Interstitial ordering on the pyrochlore lattice, with V₁, V₂, V₃ and W

The infinite pyrochlore lattice has sites (0,0,0), (1,1,0), (1,0,1), (0,1,1), repeated with periods (2,2,0), (2,0,2) and (0,2,2), with metric R² = x² + y² + z². Each site has an occupation n = 0 or 1, and H = Σ V nᵢnⱼ + Σ W nᵢnⱼnₖ, counting each pair once, with couplings labelled by symmetry class. The particles model guest atoms in the octahedral sites of a spinel framework, ignoring any lower symmetry of the host. W acts on every image of the straight row (0,0,0), (1,1,0), (2,2,0) (3 per site).

class | R² | example | pairs per site
1 | 2 | (0,0,0) to (1,1,0) | 3
2 | 6 | (0,0,0) to (2,−1,1) | 6
3 | 8 | (0,0,0) to (−2,2,0), no site at its midpoint | 3

Bound the least energy per site E₀ at each filling θ from 0 to 1/2, for (V₁, V₂, V₃, W) = (20, 6, −10, 5).

With spatial averages θ = ⟨n⟩, P = ⟨nᵢnⱼ⟩ and T = ⟨nᵢnⱼnₖ⟩, the energy per site is E = 3V₁P₁ + 6V₂P₂ + 3V₃P₃ + 3WT. An inequality that holds in every state of a small cluster can be averaged over all the cluster's symmetry images. That makes it a linear constraint on these moments in any configuration, periodic or not. Below, a, b, c, … are the values on a cluster's sites, in order, and brackets give the classes of their pairs. Coexisting domains of two structures attain the chord between their points (θ, E). Kanamori's method proves a chord to be E₀ by writing E minus the chord as a sum of nonnegative terms.

For (20, 6, −10, 5), E = 60P₁ + 36P₂ − 30P₃ + 15T. A search of periodic cells suggests these structures, with moments (θ, P₁, P₂, P₃, T):
I: the empty lattice; (0, 0, 0, 0, 0); E = 0
II: particles only where x + y + z ≡ 0 mod 4 (4-site cell); (1/4, 0, 0, 1/4, 0); E = −15/2
III: particles only at (0,0,0), (1,1,0), (0,4,0), with periods (2,0,2), (0,2,2), (2,2,−4) (8-site cell); (3/8, 1/12, 1/12, 3/8, 1/24); E = −21/8
IV: particles only where y ≡ 0 mod 2 (4-site cell); (1/2, 1/6, 1/6, 1/2, 1/6); E = 7/2

On the right triangle a (2,−2,0), b (0,0,0), c (1,0,1) [bc in class 1; ac in 2; ab in 3], the integer N = a−b+c has ⟨N⟩ = θ and ⟨N²⟩ = 3θ − 2P₁ + 2P₂ − 2P₃, so N(N−1) ≥ 0 gives L₁ = θ − P₁ + P₂ − P₃ ≥ 0.
Chord I–II is exact, as E + 30θ = 30L₁ + 90P₁ + 6P₂ + 15T ≥ 0.
On the sites of L₁, (b+c−a)(b+c−a−1) ≥ 0 gives L₂ = θ + P₁ − P₂ − P₃ ≥ 0.
On the tetrahedron a (−1,−1,0), b (0,0,0), c (1,0,1), d (0,1,1) [ab, bc, bd, cd in 1; ac, ad in 2], N = a+b+c+d has ⟨N⟩ = 4θ and ⟨N²⟩ = 4θ + 8P₁ + 4P₂, so (N−1)(N−2) ≥ 0 gives L₃ = 1 − 4θ + 4P₁ + 2P₂ ≥ 0.
On a (2,1,−1), b (1,2,−1), c (0,0,0), d (1,1,0), e (2,2,0), f (1,0,1), g (0,1,1), k (3,2,1), l (2,0,2), add these lines, whose means follow the arrows:
  −(e + f) − 2(a + b + c + g) − 4d → −14θ
  2(ad + bd + cd + dg) + ab + ae + cg + de + df + fg − (ek + fl) → 12P₁
  2bc + ac + ak + bg + dk + dl + ef + gl + kl → 10P₂
  −(el + fk) → −2P₃
  bf + ce − (bk + cl) → 0, in a further class 3′, with R² = 8
  2(bek + cfl) → 4T
Over 2⁹ states the least sum is −4, so L₄ = 2 − 7θ + 6P₁ + 5P₂ − P₃ + 2T ≥ 0.
Chord II–III is exact, as E − (39θ − 69/4) = (33/4)L₁ + (57/4)L₂ + (9/4)L₃ + (15/2)L₄ ≥ 0.
On a (2,1,−1), b (1,2,−1), c (0,0,0), d (1,1,0), e (2,2,0), f (1,0,1), g (0,1,1), add:
  −2(a + b + c + e + f + g) − 3d → −15θ
  ab + ad + ae + bd + be + cd + cf + cg + de + df + dg + fg → 12P₁
  ac + af + bc + bg + ef + eg → 6P₂
  adg + bdf + cde → 3T
Over 2⁷ states the least sum is −4, so L₅ = 4 − 15θ + 12P₁ + 6P₂ + 3T ≥ 0.
Chord III–IV is exact, as E − (49θ − 21) = 17L₁ + 13L₂ + L₃ + 5L₅ ≥ 0.

So at chemical potential μ the ground state has θ = 1/4 for −30 < μ < 39 and θ = 3/8 for 39 < μ < 49. A linear program at fixed θ also bounds E₀, starting from the range that the one-site moment leaves each term alone (Fréchet's inequalities). The table gives its bound at the θ of II, III and IV as larger clusters are admitted, and the worst gap there, relative to the 119/8 by which IV beats a random arrangement with the same θ, which has E = 147/8.

θ | 1/4 | 3/8 | 1/2 | gap
each term alone (Fréchet) | −15/2 | −45/4 | −15 | 124%
plus L on ≤ 3 sites | −15/2 | −45/4 | −15 | 124%
plus L on ≤ 4 sites | −15/2 | −13/4 | 1 | 17%
plus L on ≤ 7 sites | −15/2 | −21/8 | 7/2 | 0
plus L on ≤ 9 sites | −15/2 | −21/8 | 7/2 | 0

The searches whose results were kept took 0.2 s, with candidate clusters and inequalities already listed.